Bosons with density-assisted hopping on the simple cubic lattice at filling 1

Each site of the infinite simple cubic lattice holds any number of bosons, n = b†b. A site has 6 neighbours.
H = −Σ_⟨ij⟩ K_ij + Σ u_i, with K_ij = b_i†b_j + (1/3)b_i†(n_i + n_j)b_j + h.c. and u = 8n(n − 1).
Bound e, the lowest energy per site at mean density ⟨n⟩ = 1.

Bounds and percentage ranges are rounded outwards (lower ends down, upper ends up). Gaps and other percentages come from the printed numbers.

Anderson's bound writes H as a sum of overlapping cluster Hamiltonians h, each at least its lowest level. Single bonds need no chemical potential here. Each h conserves N = Σ n, so small N can be diagonalized (levels at or near the minimum are rounded down, to certified floors). For the tail of large N, h is bounded by a sum of one-site floors, since K_ij ≤ κ_i + κ_j with κ = (2/3)n + (2/3)n².
A bond has h = −K₁₂ + (1/6)(u₁ + u₂). On |1, 1⟩, |2, 0⟩ (symmetrized) it is [0, −8/3; −8/3, 8/3]. For N = 0…4 the lowest levels are 0, −1, −1.6481, −1.54, −0.791. For whole n the floor is (2/3)n² − 2n ≥ 1.3n − 59/15 on each end, so h ≥ 1.3N − 118/15, which is at least −1.3667 from N = 5 on. So e ≥ 3 × (−1.6481) ≥ −4.945.

For the star of bonds around a site, let h be 0.53u + 0.26n at the centre, plus the mean of 0.47u + 1.12n − 3K over its 6 neighbours. For N = 0…9 the lowest levels are 0, −1.002, −1.599, −2.042, −2.37, −2.593, −2.7073, −2.705, −2.576, −2.314, and none is below −1.921 from there to N = 17. For whole n the floor is 2.24n² − 5.98n ≥ 0.7n − 4.44 on the centre and (22/75)n² − (58/75)n ≥ 0.7n − 1.78 on each of 6 tips, so h ≥ 0.7N − 15.12, which is at least −2.52 from N = 18 on. The stars add up to H with u replaced by u + 1.38n, so e ≥ −1.38 − 2.7073 ≥ −4.088.

Trial states bound e from above. The best Gutzwiller product of one-site states that was found has probabilities P(0), P(1), … ≈ 0.230, 0.564, 0.184, 0.021, 0.001, <0.001, … with |⟨b⟩| = 0.93. From its unrounded amplitudes, on-site energy 4.0854 and hopping −7.8692 give e ≤ −3.783. Products of clusters of 2 sites, holding 1/6 of the bonds, give −3.791. Those of 4 sites, holding 1/3 of the bonds, give −3.800.

In the table, a cluster's bonds first have equal weights within a class, each with its share of its ends. Then each u, n and bond gets its own weight. The chemical potential is optimized for every entry. Sectors up to the listed N are certified one by one, on symmetric states, which hold the lowest level by Perron–Frobenius. Gaps from the reweighted bounds to −3.800 are relative to T = 7.84, the size of the hopping energy in the cluster product.
clusters | sites | N ≤ | states in the largest sector | e ≥ (equal) | e ≥ (reweighted) | gap | seconds
bonds | 2 | 24 | 13 | −4.945 | −4.945 | 15% | 0.07
4-rings | 4 | 10 | 47 | −4.353 | −4.353 | 7.1% | 0.07
two 4-rings on one bond | 6, 6 | 15 | 3936 | −4.186 | −4.166 | 4.7% | 2
stars | 7 | 21 | 1844 | −4.090 | −4.085 | 3.6% | 1

Once averaged over the lattice's symmetries, a state has the same ⟨n⟩, ⟨u⟩ and ⟨K⟩ throughout each class, and reweighting exploits that. The optimum of the equally weighted stars has these uncertified averages:
part | averages | its best share of the class's u or K
α: 1 site of degree 6 | ⟨n⟩ = 1.00, ⟨u⟩ = 3.72 | 0.53
β: 6 sites of degree 1 | ⟨n⟩ = 1.00, ⟨u⟩ = 3.46 | 0.47
6 bonds α–β | ⟨K⟩ = 2.56 | 1.00
After reweighting, ⟨u⟩ = 3.60 on sites and ⟨K⟩ = 2.56 on bonds. Leaving the weights of n or of u unoptimized gives −4.086 or −4.090. With all weights free, also making equivalent sites agree on every P(n) up to n = 4 adds nothing visible. At the reweighted optimum (−4.085) the 7-site cluster has N = 7, and P(n) ≈ 0.209, 0.598, 0.178, 0.015, <0.001, … on a site of degree 6, against 0.228, 0.567, 0.183, 0.021, 0.001, <0.001, … in the cluster product. Thus −4.085 ≤ e ≤ −3.800, and the Gutzwiller bound is too high by 0.21% to 3.9% of T.

With the hopping scaled by s, using reweighted stars:
s | e ≥ | Gutzwiller e ≤ | its largest |⟨b⟩|
1/4 | −0.126 | 0.000 | 0
1/2 | −0.818 | −0.460 | 0.73
3/4 | −2.267 | −1.930 | 0.88
5/4 | −6.076 | −5.829 | 0.96
As e is concave in s, the true hopping energy at s = 1 is at least (−6.076 + 3.8)/0.25 = −9.104 and at most (−3.8 + 2.267)/0.25 = −6.132.